The 5fφ level of FB¹³⁺ at R = 1.2 bohr

An electron in ℝ³ has H = −½Δ − 9/r_A − 5/r_B in atomic units, with A and B fixed 1.2 apart. In ξ = (r_A+r_B)/1.2 and η = (r_B−r_A)/1.2, 5fφ has axial angular momentum m = 3, one node in ξ and no node in η. We enclose the 5fφ eigenvalue E.

Bounds are rounded outwards (lower ones down, upper ones up). Gaps and percentages come from the printed numbers, unless stated otherwise.

At R = 0 the level is the 5f state of charge 14, at −98/25. At large R, 5fφ becomes A's n = 5 parabolic state with n₁ = 1, n₂ = 0, at −81/50.

With E = −(25/18)p², 2r_Ar_B(H−E) splits into
X = −∂(ξ²−1)∂ + 9/(ξ²−1) + p²(ξ²−1) − 16.8ξ on ξ > 1 and Y = −∂(1−η²)∂ + 9/(1−η²) + p²(1−η²) − 4.8η on |η| < 1.
Let α be X's second eigenvalue, and β Y's lowest. Both grow with p, and they cancel at the p of 5fφ. So any p and λ with α ≥ λ ≥ −β prove E ≥ −(25/18)p², and the reverse inequalities prove the reverse.

For a lower bound take p = 1.59 and λ = −13.8, and put ν = 16.8/2p = 280/53 and x = 3.18(ξ−1). Expand in Laguerre functions, f = x^(3/2) e^(−x/2) Σ cₖLₖ⁽³⁾(x), whose squared norms go as the binomials C(k+3,3). X is the diagonal 6.36(k+2) − ν(ν−1) − 16.8, plus D†D with D = x d/dx + x/2 − 227/53, minus 14.31/(x+6.36). D†D is a sum of squares that link neighbouring k. The last term is −9/4 plus more squares, since f²x/(x+6.36) is the minimum of (f−d)² + xd²/6.36 over a second series d with coefficients dₖ. Dropping the squares that reach k ≥ 3 can only lower X + 13.8. It leaves a diagonal tail ≥ 3.92 and this form, exact in the proof and rounded here:
−15.16c₀² − 35.19c₁² − 24.37c₂² + (2.783c₀ + 4c₁)² + 4(1.783c₁ + 5c₂)² + 2.25(c₀ − d₀)² + 9(c₁ − d₁)² + 22.5(c₂ − d₂)² + 1.415(d₀ − d₁)² + 7.075(d₁ − d₂)².
Gaussian elimination, here and below on the exact form, gives the pivots 3.67 (d₀), −6.54 (c₀), 17.1 (d₁), 15.0 (c₁), 25.4 (d₂), 7.67 (c₂). Each negative one counts an eigenvalue under λ, and with one negative pivot, α ≥ −13.8.

On series Σ (2l+1)uₗPₗ⁽³⁾(η) of associated Legendre functions, Y − 13.8 has the form Σ C(l+3,6)[(2l+1)(l²+l−18.6)uₗ² + 4.8(l+4)(uₗ−uₗ₊₁)² + 2.5281(l+4)(l+5)(uₗ−uₗ₊₂)²/(2l+3)]. Dropping the squares that reach l ≥ 7 leaves a tail ≥ 37.4 and this symmetric 4×4 band matrix:
l | diagonal | to l+1 | to l+2 | pivot
3 | 3.130 | −33.6 | −15.73 | 3.13
4 | 506.4 | −268.8 | −115.8 | 146
5 | 5005 | −1210 | – | 3613
6 | 26878 | – | – | 26115
With no negative pivot, β ≥ 13.8 and E ≥ −(25/18)(1.59)² ≥ −3.512.

For an upper bound keep every square, but set the coefficients with k ≥ 3 or l ≥ 7 to zero, which can only raise α and β. At p = 1.57, λ = −14 and ν = 840/157, X + 14 gives
−15.77c₀² − 37.94c₁² − 32.06c₂² + (2.850c₀ + 4c₁)² + 4(1.850c₁ + 5c₂)² + 10(0.8503c₂)² + 2.25(c₀ − d₀)² + 9(c₁ − d₁)² + 22.5(c₂ − d₂)² + 1.433(d₀ − d₁)² + 7.166(d₁ − d₂)² + 21.50d₂²,
with pivots 3.68 (d₀), −6.77 (c₀), 17.2 (d₁), 13.6 (c₁), 46.8 (d₂), −5.64 (c₂), so α < −14. Y − 14 gives Σ C(l+3,6)[(2l+1)(l²+l−18.8)uₗ² + 4.8(l+4)(uₗ−uₗ₊₁)² + 2.4649(l+4)(l+5)(uₗ−uₗ₊₂)²/(2l+3)], which is about −5.6 at (u₃, u₄, u₅, u₆) = (9, 1, 0, 0). So β < 14 and E < −3.423.

Keeping N Laguerre and L Legendre terms, and tuning p, gives these bounds on E. The spreads are the distances between the two bounds on α, and on β, at the true p.
N | L | α spread | β spread | lower | upper | gap/(−E) | time
0 | 0 | – | – | −5.83 | none | – | 6 ms
3 | 2 | 0.2 | 2 | −3.83 | −3.45 | 11% | 7 ms
3 | 4 | 0.2 | 0.003 | −3.480 | −3.457 | 0.66% | 7 ms
4 | 4 | 0.0002 | 0.003 | −3.46977 | −3.46934 | 0.012% | 8 ms
4 | 6 | 0.0002 | 8×10⁻⁷ | −3.469370 | −3.469344 | 0.00075% | 7 ms
5 | 6 | 5×10⁻⁶ | 8×10⁻⁷ | −3.46935759 | −3.46935691 | 2.0×10⁻⁵% | 7 ms
6 | 8 | 2×10⁻⁷ | 7×10⁻¹¹ | −3.469357202 | −3.469357171 | 8.9×10⁻⁷% | 8 ms
The first row, with no squares, solves 12p + 8.4/p − 70.56/p² = 11.85. With long cuts but one whole group of squares omitted, the bound is −4.39 without D†D (27% too low), −4.08 without 4.8(1−η) (18% too low), −3.78 without p²(1−η²) (9.0% too low) and −3.60 without the differences of the dₖ (3.8% too low).

Uncertified, the eigenfunctions of X and Y for 5fφ have ⟨ξ⟩ = 3.025, ⟨ξ²⟩ = 11.37, ⟨η⟩ = 0.142 and ⟨η²⟩ = 0.130. So ⟨1/r_A⟩ = (5/3)(3.025 + 0.142)/(11.37 − 0.130) = 0.470, ⟨1/r_B⟩ = (5/3)(3.025 − 0.142)/(11.37 − 0.130) = 0.427. Their unrounded values give ⟨−½Δ⟩ = 2.90 and, by the virial theorem, dE/dR = 0.48.

Changing B's charge at R = 1.2, cuts that reach a gap of 0.01% before rounding give:
Z_B | p | N | L | E
0 | 1.1 | 4 | 5 | [−1.6201, −1.6199]
1.25 | 1.2 | 4 | 5 | [−2.0284, −2.0282]
2.5 | 1.3 | 4 | 5 | [−2.4729, −2.4727]
3.75 | 1.5 | 4 | 5 | [−2.9532, −2.9530]
5 | 1.6 | 4 | 5 | [−3.4694, −3.4693]
6.25 | 1.7 | 4 | 4 | [−4.0226, −4.0221]
7.5 | 1.8 | 4 | 4 | [−4.6131, −4.6127]